Boundary terms in a cluster bound for the Hubbard model of poly(m-phenylene ketone)

An infinite chain of C7H4O units is modelled by one π orbital on each of the sites A, B, C, D, E, F, G (carbon); L (carbonyl oxygen). Each cell's bonds, with the far end's cell offset in brackets, are of five types:
  α: G–L, with t = 2.6
  β: A–B, B–C, with t = 2.4
  γ: A–F, C–D, with t = 2.4
  δ: D–E, E–F, with t = 2.4
  ζ: C–G, G–A(1), with t = 2.2
Coordination numbers are 3 for A, C and G, 2 for B, D, E and F, and 1 for L.

  H = −Σ_bonds t T_ij + Σ_sites [(U/2) q_i² + ε q_i],

with T_ij = Σ_σ (c†_iσ c_jσ + h.c.) and q_i = n_i − 1. Here U = 5; ε = 0 on A, B, C, D, E, F and G; ε = −2.4 on L. Energies are in eV. There are n = 15/16 electrons per site, or 15/2 per cell (the neutral chain has 8 per cell, so it is doped), and e is the ground-state energy per site.

Take the clusters I = B0 C0 D0 G0 L0 and II = A0 B0 D0 E0 F0, with sites numbered 1 to 5 in that order. Sites are named by position, so B1 is site B of cell 1. Which equalities between the means of equivalent operators raise their lower bound on e most, once the weights of H's own terms are optimized?

Bounds are rounded outwards (lower ones down, upper ones up). Gaps and percentages come from the printed numbers.

Averaging a ground state over the lattice's symmetries keeps its energy and gives equivalent terms equal means. The equivalent sites are A ~ C and D ~ F. So if a cluster operator h has the same total coefficient, for each type of term, as one cell of H − μ Σ q_i, then 8e + 0.5μ = ⟨h⟩, which is at least the lowest level λ of h over all sectors of particle number and Sᶻ. Each bound has its own best μ, and a cluster's means refer to a mixture of the lowest states of h with the right density. Cluster I has the bonds α 45, β 12, γ 23, ζ 24. Cluster II has the bonds β 12, γ 15, δ 34 45. Equal weights on all their symmetric copies give
  h on I = −2.6 T_45 − 2.4(T_12 + T_23) − 4.4 T_24 + 2.5(q_2² + q_4² + q_5²) + 1.25 q_1² + (5/3) q_3² − 2.4 q_5 − μ[(q_2 + q_4 + q_5) + 0.5 q_1 + (2/3) q_3],
  h on II = −2.4(T_12 + T_15 + T_34 + T_45) + 2.5(q_1² + q_4²) + 1.25 q_2² + (5/3)(q_3² + q_5²) − μ[(q_1 + q_4) + 0.5 q_2 + (2/3)(q_3 + q_5)],
and, adding the two λ, e ≥ −2.4780 at μ ≈ −0.89. The largest sector has 100 states. Some of the means that should agree are (uncertified)
  q_2² in I 0.418, q_1² in II 0.387;
  q_1² in I 0.252, q_2² in II 0.403;
  q_3² in I 0.219, q_3² in II 0.379, q_5² in II 0.443;
  T_12 in I 1.111, T_12 in II 1.513;
  T_23 in I 1.030, T_15 in II 1.109;
  q_2 in I −0.027, q_1 in II −0.081;
  q_1 in I −0.042, q_2 in II −0.194;
  q_3 in I −0.046, q_3 in II −0.189, q_5 in II −0.230;
  T_34 in II 1.497, T_45 in II 1.107.
The optimized weights, at μ = −1.09, round to
  h on I = −2.6 T_45 − 4.15 T_12 − 3.35 T_23 − 4.4 T_24 + 4.47 q_2² + 2.02 q_1² + 0.78 q_3² + 2.5 q_4² + 2.5 q_5² − 1.31 q_5 + 1.87 q_2 + q_1 + 0.46 q_3 + 1.09 q_4.
  h on II = −0.65 T_12 − 1.45 T_15 − 1.89 T_34 − 2.91 T_45 + 0.53 q_1² + 0.48 q_2² + 1.04 q_3² + 3.18 q_5² + 2.5 q_4² + 0.31 q_1 + 0.09 q_2 + 0.4 q_3 + 1.32 q_5 + 1.09 q_4.
With 0, 1, 2, … electrons the lowest levels are about 9.16, 0.10, −7.18, −11.21, −13.419, −13.415, −12.21, −9.56, −5.80, 3.51, 15.38 on I; 4.52, −0.64, −4.24, −5.38, −6.252, −6.252, −5.65, −4.04, −2.08, 3.51, 10.94 on II. The proved minima give e ≥ [−13.4187 − 6.2519 + 1.09 × 0.5]/8 = −2.3907. A separate certificate, not shown, has less rounded coefficients, and its own minima over all particle numbers give −2.3904.

Upper bounds come from trial states. Uncorrelated sites, filled at random so as to minimize just the on-site terms, have energy 0.15625. A Hartree–Fock state (local spins up to 0.21, a net spin of 0.03 per site) gives e ≤ −1.9264. Matrix-product states of bond dimension 16, 40 and 100 give e ≤ −2.0390, −2.0793 and −2.0843. A gap is the distance from a lower bound to −2.0843, relative to the energy 0.15625 + 2.0843 ≈ 2.2406 gained over the uncorrelated sites.

If operators O₁ and O₂ are equivalent in the lattice, a multiple of O₁ − O₂ may be added to h, and the best one forces ⟨O₁⟩ = ⟨O₂⟩. We write S_i for the spin at i, P_ij = c†_i↑ c†_i↓ c_j↓ c_j↑ + h.c., X_ij = Σ_σ (c†_iσ c_jσ + h.c.)(n_i,−σ − ½), Y_ij = Σ_σ (c†_iσ c_jσ + h.c.)(n_i,−σ − n_j,−σ)², S_ij = ½ c†_i σ c_j + h.c. (σ being the Pauli matrices) and R_kij = c†_k↑ c†_k↓ (c_i↓ c_j↑ + c_j↓ c_i↑) + h.c. For the five types of operator whose means disagree most, among simple ones on up to three orbitals, imposing just the most violated relation gives
  T_25 in II − T_23 in II, with mean 0.749: e ≥ −2.3594;
  Y_25 in II − Y_23 in II, with mean 0.370: e ≥ −2.3716;
  q_4² T_25 in II − q_4² T_23 in II, with mean 0.284: e ≥ −2.3642;
  q_3² T_25 in II − q_5² T_23 in II, with mean 0.267: e ≥ −2.3657;
  S_3·S_24 in II − S_5·S_24 in II, with mean 0.241: e ≥ −2.3669.
Each step below makes such trials and keeps the best, reoptimizing all coefficients. An arrow is a translation, and ~ another symmetry.
step | O₁ | O₂ | their sites | ⟨O₁⟩, ⟨O₂⟩ before | both after | lower bound | its rise as a share of the starting gap
1 | T_25 in II | T_23 in II | B0 F0 ~ B0 D0 | 0.262, −0.487 | −0.005 | −2.3594 | 10%
2 | T_13 in I | T_23 in II | B0 D0 → B0 D0 | 0.245, −0.005 | 0.118 | −2.3487 | 3.5%
3 | X_31 in I | X_32 in II | D0 B0 → D0 B0 | 0.132, −0.055 | 0.086 | −2.3395 | 3.0%
4 | S_1·S_3 in I | S_2·S_3 in II | B0 D0 → B0 D0 | 0.087, −0.048 | 0.047 | −2.3321 | 2.4%
5 | X_25 in II | X_23 in II | B0 F0 ~ B0 D0 | 0.093, −0.105 | 0.005 | −2.3267 | 1.8%
6 | R_325 in II | R_523 in II | D0 B0 F0 ~ F0 B0 D0 | 0.037, −0.005 | 0.009 | −2.3258 | 0.3%
7 | P_23 in II | P_13 in I | B0 D0 → B0 D0 | 0.010, −0.029 | −0.012 | −2.3242 | 0.5%
8 | R_125 in II | R_213 in I | A0 B0 F0 ~ C0 B0 D0 | 0.315, 0.286 | 0.292 | −2.3235 | 0.2%
9 | q_1 T_25 in II | q_2 T_13 in I | A0 B0 F0 ~ C0 B0 D0 | −0.259, −0.289 | −0.283 | −2.3229 | 0.2%
10 | S_2·S_15 in II | S_1·S_23 in I | B0 A0 F0 ~ B0 C0 D0 | −0.032, −0.057 | −0.050 | −2.3224 | 0.2%
11 | X_12 in I | X_21 in II | B0 C0 ~ B0 A0 | −0.070, −0.113 | −0.069 | −2.3210 | 0.5%
12 | X_35 in II | X_53 in II | D0 F0 ~ F0 D0 | 0.003, −0.018 | −0.011 | −2.3207 | 0.1%

Optimizing the weights of H's terms imposes 11 relations and gives −2.3904. Whole families add to that:
family | more relations | lower bound | share of that gap closed
+ T_ij | 2 | −2.3487 | 14%
+ q_k² T_ij | 8 | −2.3535 | 12%
+ S_k·S_ij | 8 | −2.3621 | 9.2%
+ R_kij | 8 | −2.3645 | 8.5%
+ Y_ij | 5 | −2.3666 | 7.8%
+ S_i·S_j | 5 | −2.3718 | 6.1%
+ q_k² S_i·S_j | 8 | −2.3741 | 5.3%
+ q_k T_ij | 8 | −2.3748 | 5.1%
+ X_ij | 11 | −2.3764 | 4.6%
+ P_ij | 5 | −2.3801 | 3.4%
+ q_k S_i·S_j | 8 | −2.3826 | 2.5%
+ q_i q_j | 5 | −2.3839 | 2.1%
+ q_i q_j² | 11 | −2.3869 | 1.1%
+ q_k q_i q_j | 2 | −2.3899 | 0.2%
+ q_i² q_j² | 5 | −2.3902 | 0.1%
+ the families on up to two orbitals together | 49 | −2.3202 | 23%
+ the families on up to three orbitals together | 99 | −2.3159 | 24%
The first eight families' largest mismatches at the optimized weights are T_25 in II 0.262 against T_23 in II −0.487; q_4² T_25 in II 0.090 against q_4² T_23 in II −0.194; S_3·S_24 in II 0.156 against S_5·S_24 in II −0.085; R_524 in II 0.063 against R_324 in II −0.136; Y_25 in II 0.130 against Y_23 in II −0.240; S_1·S_3 in I 0.071 against S_2·S_3 in II −0.022; q_2² S_1·S_3 in I −0.004 against q_1² S_2·S_5 in II −0.052; q_3 T_24 in II 0.165 against q_5 T_24 in II −0.028.
The last row took 2 s from a warm start, and the twelve chosen relations reach 94% of its gain over their starting point.

The gap 0.2316 of the best bound splits among the terms of H by the difference of their uncertified means:
term | coefficient per site | mean in the bound | in the best trial state | part of the gap
q_i² on A and C | 0.625 | 0.40414 | 0.38885 | −0.0096
q_i² on B | 0.3125 | 0.36263 | 0.36400 | 0.0004
q_i² on D and F | 0.625 | 0.36761 | 0.36856 | 0.0006
q_i² on E | 0.3125 | 0.37448 | 0.36314 | −0.0035
q_i² on G | 0.3125 | 0.38887 | 0.40034 | 0.0036
q_i² on L | 0.3125 | 0.36445 | 0.30714 | −0.0179
q_i on L | −0.3 | 0.22228 | 0.12291 | 0.0298
T_ij on α bonds | −0.325 | 1.55677 | 1.44518 | 0.0363
T_ij on β bonds | −0.6 | 1.33040 | 1.18504 | 0.0872
T_ij on γ bonds | −0.6 | 0.96713 | 1.04767 | −0.0483
T_ij on δ bonds | −0.6 | 1.26951 | 1.25968 | 0.0059
T_ij on ζ bonds | −0.55 | 1.00196 | 0.73465 | 0.1470
These approximate parts add up to 0.2315.

Result: −2.3159 ≤ e ≤ −2.0843 eV, a gap of 10%. The lower bound comes from adding the families on up to three orbitals together, by a separate certificate that is not shown. The best mean-field energy found, −1.9264, is too high by 0.1579 to 0.3895.